A strict-correlation bound on the ground state of three electrons hopping on 5 sites of a simple cubic lattice

A finite lattice model has three spin-polarized electrons, at most one per site. The sites are A (0,0,0), B (0,0,1), C (1,0,1), D (2,0,1), E (1,1,1). The Coulomb pair energy 100/r is rounded to w = 100, 71, 58, 50, 45 at squared distances r² = 1, 2, 3, 4, 5. A uniform field, adding 30 per unit of the first coordinate, gives the rounded site energies v = A 0, B 0, C 30, D 60, E 30. With n_i counting the particles on site i, the Hamiltonian is Ĥ = T + Σ v_i n_i + W, where W is the total repulsion and T hops with amplitude −t = −50 along the bonds AB, BC, CD, CE. E₀ is its lowest eigenvalue.

Bounds are rounded outwards (lower ones down, upper ones up). Gaps come from the printed numbers.

The pair energies are
    B   C   D   E
A 100  71  45  58
B     100  50  71
C         100 100
D              71

Upper bounds. Without hopping, the best configuration (list of occupied sites) is ABD, with repulsion 100 + 45 + 50 = 195 and site energy 60, so E₀ ≤ 255. A trial vector from diagonalizing 10 states gives E₀ ≤ 159.61, with ⟨n⟩ = A 0.66, B 0.40, C 0.39, D 0.73, E 0.82. Gaps are relative to the 95.39 that hopping gains.

Lower bounds. For any potential u, Ĥ = (T + Σ (v_i + u_i) n_i) + (W − Σ u_i n_i). The first part describes free fermions, and is at least the sum of its lowest filled levels, which are rounded down here. The second is classical, and is at least its minimum over the 10 configurations.
1. Take u = 0. The filled levels sum to −74.24 − 21.83 + 40.08 = −55.99. The classical minimum is 174, at ADE. So E₀ ≥ 118.01 (gap 44%).
2. Take u = −v, which leaves bare hopping. The filled levels sum to −92.39 − 38.27 + 0.00 = −130.66. The classical minimum is 195 + 60 = 255, at ABD. So E₀ ≥ 124.34 (gap 37%).
3. Take the mean field of the trial occupations, Σ_{j≠i} w_ij ⟨n_j⟩, rounded and shifted: u = (1, 53, 95, 0, 11). The filled levels sum to −36.94 + 5.29 + 50.96 = 19.31. The classical minimum is 250 − 148 = 102, at BCD. So E₀ ≥ 121.31 (gap 40%).
4. Maximize over u, which is Kohn–Sham theory with the strictly correlated functional, and round: u = (16, 34, 55, 0, 13). The filled levels sum to −42.54 + 1.16 + 51.31 = 9.93. The classical minimum is 195 − 50 = 145, at ABD (tied with ACD, ACE, ADE and BDE). So E₀ ≥ 154.93 (gap 4.9%).

Before u is rounded, mixtures of the free ground states and of the classical minima share one density, A 0.64, B 0.45, C 0.41, D 0.65, E 0.86 (uncertified; rounding makes them total 3.01). The determinant of the filled levels is itself a trial state, with energy at most 160.7. The gap of 4.68 has two sources: the trial vector lies 0.86 above step 4's sum of levels and 3.82 above its classical minimum. Eight of the vector's likeliest configurations are
configuration | repulsion W | Σu | W − Σu above its minimum | probability
ADE | 45 + 58 + 71 = 174 | 29 | 0 | 0.325
BDE | 50 + 71 + 71 = 192 | 47 | 0 | 0.218
ACE | 71 + 58 + 100 = 229 | 84 | 0 | 0.159
ACD | 71 + 45 + 100 = 216 | 71 | 0 | 0.106
BCE | 100 + 71 + 100 = 271 | 102 | 24 | 0.064
BCD | 100 + 50 + 100 = 250 | 89 | 16 | 0.048
ABE | 100 + 58 + 71 = 229 | 63 | 21 | 0.044
ABD | 100 + 45 + 50 = 195 | 50 | 0 | 0.026

Changing the hopping, with u optimized anew and each gap relative to that hopping's gain:
t | E₀ ≥, with u = 0 | E₀ ≥, best u | E₀ ≤ | gap
2 | 201.8 | 254.736 | 254.833 | 58%
5 | 198.2 | 253.14 | 253.90 | 69%
20 | 175.9 | 228.17 | 231.88 | 16%
50 | 118.0 | 154.93 | 159.61 | 4.9%
200 | −267.2 | −233.86 | −227.91 | 1.2%